A particle in a convex pentagon

The vertices are A(0, 0), B(7, 0), C(8, 7), D(2, 4) and E(0, 2). Bound the lowest eigenvalue λ of the continuum −∇² with hard walls.

Bounds are rounded outwards (lower ones down, upper ones up), and mean energies are rounded up. Gaps and errors come from the printed bounds.

Each side has a linear function d that vanishes on it, and a point's distance from it is d/|∇d|.

side | function | length | value at (9/2, 5/2) | length/distance
AB | d₁ = y | 7 | 5/2 | 14/5
BC | d₂ = y + 49 − 7x | 5√2 | 20 | 5/2
CD | d₃ = x + 6 − 2y | 3√5 | 11/2 | 30/11
DE | d₄ = x + 2 − y | 2√2 | 4 | 1
EA | d₅ = x | 2 | 9/2 | 4/9

The area is S = 35.5, the perimeter P = 25.608, and the last column adds up to Q = 9.4717. As 13d₁ + d₂ + 7d₃ = 91, the inradius is R ≤ 91/(13 + 5√2 + 7√5) ≤ 2.548. With j = 2.4048255… the first zero of J₀, the classical inequalities for convex regions give:

name | inequality | bound
Hersch | λ ≥ (π/2R)² | 0.3800
Makai | λ ≥ (πP/4S)² | 0.3209
Faber–Krahn | λ ≥ πj²/S | 0.5117
Pólya–Szegő | λ ≤ j²Q/2S | 0.7716
Pólya | λ ≤ (πP/2S)² | 1.284

Next, |∇ψ|² = (1/10)(∂xψ − 3∂yψ)² + (1/10)(3∂xψ + ∂yψ)². The longest chords in these directions are (13/7)×(1, −3) (between B and (36/7, 39/7)) and (51/20)×(3, 1) (between E and (153/20, 91/20)). On a chord t×v, the squared derivative along v costs at least π²/t², so λ ≥ π²(49/1690 + 40/2601) ≥ 0.4379.

Barta's bound is the infimum of −∇²φ/φ for a positive φ. With φ = d₁^0.8 d₂^0.9 d₃^0.9 d₄^0.1 d₅^0.8 that ratio is

0.16/d₁² + 4.5/d₂² + 0.45/d₃² + 0.18/d₄² + 0.16/d₅² − 1.44/(d₁d₂) + 2.88/(d₁d₃) + 0.16/(d₁d₄) + 14.58/(d₂d₃) + 1.44/(d₂d₄) + 10.08/(d₂d₅) − 0.54/(d₃d₄) − 1.44/(d₃d₅) − 0.16/(d₄d₅).

Exact Bernstein coefficients on 17 triangles show it to be at least 0.434. At (4.1, 2.5), where d = (2.5, 22.8, 5.1, 3.6, 4.1), it is 0.4350. This bound is below Faber–Krahn's.

Crouzeix–Raviart elements prove λ₂ ≥ 1.24, so Temple's bound is mean − variance/(1.24 − mean). The trial states are d₁d₂d₃d₄d₅ times a polynomial. The mean energy and variance below belong to the polynomial that is best for Temple, and Rayleigh's upper bound has its own.

degree | terms | mean | variance | Temple | Rayleigh | gap/Rayleigh | time
0 | 1 | 0.8042 | 0.451 | no bound | 0.8042 | – | 8 ms
1 | 3 | 0.7034 | 0.2047 | 0.3219 | 0.6981 | 54% | 9 ms
2 | 6 | 0.7104 | 0.1155 | 0.4923 | 0.6607 | 25% | 10 ms
4 | 15 | 0.7485 | 0.0967 | 0.5517 | 0.6453 | 15% | 20 ms
6 | 28 | 0.7765 | 0.08725 | 0.5882 | 0.6415 | 8.3% | 30 ms
8 | 45 | 0.79474 | 0.0836 | 0.6069 | 0.6402 | 5.2% | 50 ms

Lehmann–Goerisch with 591 quintic finite-element functions gives 0.6391465 ≤ λ ≤ 0.6391467. Measured from the latter, Temple's error at degree 8 is about 31 times Rayleigh's. At D, with 161.6°, ψ grows as r^1.11, but these polynomials as r².